A ground-state bootstrap for a spin-½ chain with XX, XZ and YY terms

Each site n ∈ ℤ has a spin ½, with Pauli matrices Xₙ, Yₙ, Zₙ, and

H = Σₙ [−XₙXₙ₊₁ + 1.5 XₙZₙ₊₁ + 2 YₙYₙ₊₁].

Without a trial state, bound ⟨ZₙZₙ₊₁⟩ and the energy per site, e, in every translation-invariant ground state.

Bounds are rounded outwards (lower ones down, upper ones up). Widths and percentages come from the printed bounds.

A ground state is stationary and no local operator A can lower its energy, so ⟨[H, A]⟩ = 0 and ⟨A†[H, A]⟩ ≥ 0. Here

[H, Xₙ] = 2i(1.5Xₙ₋₁Yₙ − 2Yₙ₋₁Zₙ − 2ZₙYₙ₊₁),
[H, Yₙ] = 2i(−1.5Xₙ₋₁Xₙ − Xₙ₋₁Zₙ − ZₙXₙ₊₁ + 1.5ZₙZₙ₊₁),
[H, Zₙ] = 2i(Xₙ₋₁Yₙ + 2Yₙ₋₁Xₙ + 2XₙYₙ₊₁ + YₙXₙ₊₁ − 1.5YₙZₙ₊₁).

A semidefinite program over locally translation-invariant density matrices on three spins gives only ⟨ZₙZₙ₊₁⟩ ≥ −1. Each line adds one equation, or the real part of one inequality, rescaled and with its strings translated to the origin. It was picked for its gain and brevity, from up to 12 violated ones tried at that step. Its value at the previous optimum and the program's new bound follow. Any last steps that gained almost nothing are left out.
- A = 2X₁ + X₂ + 2iZ₁Y₂: ⟨27X₁Z₂ + 72Y₁Y₂ − 16Z₁Z₂ + 32Y₁Y₃⟩ ≤ −32 (was 16.00), and now ⟨ZₙZₙ₊₁⟩ ≥ −0.671.
- A = Y₁ − 2Y₂ − 2iY₁Y₂: ⟨27X₁X₂ − 21X₁Z₂ + 13Z₁Z₂⟩ ≥ 0 (was −19.52), and now ⟨ZₙZₙ₊₁⟩ ≥ −0.481.
- A = Y₁: ⟨3X₁X₂ + 2X₁Z₂ + 2Z₁X₂ − 3Z₁Z₂⟩ = 0 (was 0.63), and now ⟨ZₙZₙ₊₁⟩ ≥ −0.451.
- A = Y₁ − iY₁Y₂ + iZ₁X₂: ⟨15X₁X₂ − 10X₁Z₂ − 8Y₁Y₂ − 2Z₁X₂ + 3Z₁Z₂ − 4X₁X₃ − 4X₁Z₃⟩ ≥ 4 (was 1.49), and now ⟨ZₙZₙ₊₁⟩ ≥ −0.391.

Starting afresh from ⟨ZₙZₙ₊₁⟩ ≤ 1:
- A = Y₁: ⟨3X₁X₂ + 2X₁Z₂ + 2Z₁X₂ − 3Z₁Z₂⟩ = 0 (was −3.00), and now ⟨ZₙZₙ₊₁⟩ ≤ 0.809.
- A = 2X₂ − iX₁Y₂ + iY₁Z₂: ⟨4X₁X₂ − 19X₁Z₂ − 27Y₁Y₂ − 14Z₁X₂ − 3X₁X₃ − 8Y₁Y₃ + 2Z₁X₃ − 3Z₁Z₃⟩ ≥ 14 (was −2.85), and now ⟨ZₙZₙ₊₁⟩ ≤ 0.712.

Starting afresh from e ≤ 2.642:
- A = 2Z₁ + X₂ − 2iX₁Y₂: ⟨32X₁X₂ − 67X₁Z₂ − 84Y₁Y₂ − 40Z₁X₂ − 16Z₁Z₂ − 32Y₁Y₃⟩ ≥ 44 (was −151.52), and now e ≤ 0.072.
- A = 2Y₁ − iX₁Z₂ + 2iZ₁X₂: ⟨18X₁X₂ − 15X₁Z₂ − 16Y₁Y₂ + 4Z₁Z₂ − 8X₁X₃ + 6X₁Z₃ + 16Y₁Y₃⟩ ≥ 8 (was −19.56), and now e ≤ −0.570.
- A = X₁ + iZ₁Y₂: ⟨2X₁X₂ − 3X₁Z₂ − 8Y₁Y₂ − 4Y₁Y₃⟩ ≥ 4 (was 0.59), and now e ≤ −0.724.

The state may be averaged over complex conjugation and over the Pauli strings that commute with H, which settles many equations. With the remaining ones that fit the window (for single strings A within it), and the inequalities of all A on k adjacent spins, the bounds are as follows. Widths are those of e, relative to the estimate |e| ≈ 2.39657 from the trial state below.

spins | k | equations | ⟨ZₙZₙ₊₁⟩ | e | width / |e| | time
3 | 2 | 1 | −0.198 to 0.600 | −2.621 to −1.449 | 49% | 0.09 s
4 | 3 | 14 | −0.061 to 0.487 | −2.601 to −1.830 | 32% | 0.3 s
5 | 3 | 40 | 0.034 to 0.449 | −2.475 to −1.890 | 24% | 0.6 s
6 | 3 | 200 | 0.072 to 0.429 | −2.475 to −1.970 | 21% | 9 s

A matrix-product state of bond dimension 32 has ⟨ZₙZₙ₊₁⟩ = 0.2374 and proves e ≤ −2.39657. On six spins:

conditions | ⟨ZₙZₙ₊₁⟩
equations only | −0.701 to 0.438
equations, k = 1 | −0.701 to 0.438
equations, k = 2 | −0.099 to 0.437
equations, k = 3 | 0.072 to 0.429
e ≤ −2.39657 only | 0.072 to 0.453
equations, k = 3, e ≤ −2.39657 | 0.115 to 0.377

On six spins positivity alone gives e ≥ −2.475, and commutators add nothing to these digits. Without a trial state, the best bounds are 0.072 ≤ ⟨ZₙZₙ₊₁⟩ ≤ 0.429 and −2.475 ≤ e ≤ −1.970. They come from the first table's row for six spins. The programs' certificates are not printed.